Lower bounds from smaller clusters, for charges (+4, −1, −1, −1, −1) of masses (2, 1.5, 1, 1, 1) in a plane

Five point charges move in a continuous plane, with H = Σ pᵢ²/2mᵢ + Σᵢ<ⱼ qᵢqⱼ/rᵢⱼ and ħ = 1. Particles 1 to 5 have charges +4, −1, −1, −1, −1 and masses 2, 1.5, 1, 1, 1. E is the bottom of the spectrum, at zero total momentum. No exclusion principle is imposed, as if identical particles were bosons or all had different internal states. Labels such as 12 name groups of particles. Bound E by splitting H.

Bounds are rounded outwards (lower ones down, upper ones up). Gaps, and percentages of them, come from the printed numbers.

If H is split into pieces, E is at least the sum of their ground energies. An attraction −g/r with kinetic energy νk²/2, where the momentum k is conjugate to the separation, has the ground energy −2g²/ν. An isolated pair has ν = 1/mᵢ + 1/mⱼ:
attracting pairs | g | ν | energy alone
12 | 4 | 7/6 | −192/7
13, 14, 15 | 4 | 1.5 | −64/3

Drop the repulsions (23, 24, 25, 34, 35, 45) and divide each particle's kinetic energy equally among its attractions. Rounded down, the pairs get ν₁₂ = 19/24; ν₁₃ = ν₁₄ = ν₁₅ = 1.125, so E ≥ −2[16/(19/24) + 3 × 16/1.125] ≥ −125.76. Better, particle 1 gives 0.75 to 12, 0.08 to 13, 0.09 to 14 and 0.08 to 15. Then ν₁₂ = 25/24; ν₁₃ = ν₁₅ = 1.04; ν₁₄ = 1.045, and E ≥ −2[16/(25/24) + 2 × 16/1.04 + 16/1.045] ≥ −122.89.

At zero total momentum p₁ can be eliminated, and any combination Σcₙpₙ with cⱼ − cᵢ = 1 (and c₁ = 0) is conjugate to the separation of i and j. A semidefinite program picks
k₁₂ = p₂ + 0.23p₃ + 0.23p₄ + 0.23p₅, ν₁₂ = 1.081
k₁₃ = 0.14p₂ + p₃ + 0.15p₄ + 0.15p₅, ν₁₃ = 1.377
k₁₄ = 0.14p₂ + 0.15p₃ + p₄ + 0.15p₅, ν₁₄ = 1.377
k₁₅ = 0.14p₂ + 0.15p₃ + 0.15p₄ + p₅, ν₁₅ = 1.377
To three decimals, Σνk² is 1.162p₂² + 1.496p₃² + 1.496p₄² + 1.496p₅² + 0.998p₂·p₃ + 0.998p₂·p₄ + 0.998p₂·p₅ + 1.003p₃·p₄ + 1.003p₃·p₅ + 1.003p₄·p₅, and twice the kinetic energy is 1.167p₂² + 1.5p₃² + 1.5p₄² + 1.5p₅² + p₂·p₃ + p₂·p₄ + p₂·p₅ + p₃·p₄ + p₃·p₅ + p₄·p₅. Unrounded, the latter minus the former is positive semidefinite. So E ≥ −2[16/1.081 + 3 × 16/1.377] ≥ −99.32.

A triple can also keep part of a repulsion. Each takes a positive part of the kinetic form, which fixes its three ν (rounded here, with their shares of the isolated values; the rest of each is spent in triples that lack that pair). Its energy is at least inf (hφ)/φ for its Hamiltonian h and any φ > 0 (Barta). Here log φ is a polynomial of 255 terms in compactified distances, and Bernstein expansions verify the infimum. With optimized shares:
123 (and likewise 124, 125): potential −(4/3)/r₁₂ − 1.48/r₁₃ + 1/r₂₃, with ν₁₂ = 0.3822 (33%), ν₁₃ = 0.5280 (35%), ν₂₃ = 0.4003 (24%). Its pair 12 alone would have −9.303, and the triple is above −11.843.
134 (and likewise 135, 145): potential −1.26/r₁₃ − 1.26/r₁₄ + 1/r₃₄, with ν₁₃ = 0.4679 (31%), ν₁₄ = 0.4679 (31%), ν₃₄ = 0.4478 (22%). Its pair 13 alone would have −6.786, and the triple is above −8.609.
So E ≥ −3 × 11.843 − 3 × 8.609 ≥ −61.36.

From above, 300 correlated Gaussians give E ≤ −58.77, in ball arithmetic. Relative to that energy:
pieces | E ≥ | gap | seconds
pairs, equal shares | −125.76 | 114% | –
pairs, tuned shares | −122.89 | 109% | –
pairs, mixed momenta | −99.32 | 69% | 0.02
triples | −61.36 | 4.4% | 65
Thus −61.36 ≤ E ≤ −58.77, from the row for triples. Triples close 94% of the gap that pairs leave.

The rest is uncertified. The triples' own trial energies add up to −60.86, so up to about 19% of their gap comes from bounding them, and the rest from the splitting. With the repulsions dropped, the best triples would give about −98.2. In the Gaussian state the repulsion is 16.7 (23, 24, 25) and 13.5 (34, 35, 45), or 74% of the pairs' gap of 40.55. Each triple's mean in that state exceeds its bound. The last column is the loss, relative to |E|, of the best splitting without that triple and its copies.
triple | mean | excess, over all copies | loss without it
123 (×3) | −11.395 | 1.344 | 32%
134 (×3) | −8.195 | 1.242 | 26%

The relaxations' optimal ⟨1/r⟩, beside the Gaussian state's:
pairs | coupling | pairs' optimum | triples' optimum | Gaussians
12 | −4 | 14.8 | 12 | 12.2
13, 14, 15 | −4 | 11.6 | 8.4 | 8.24
23, 24, 25 | +1 | dropped | 5.0 | 5.57
34, 35, 45 | +1 | dropped | 4.0 | 4.51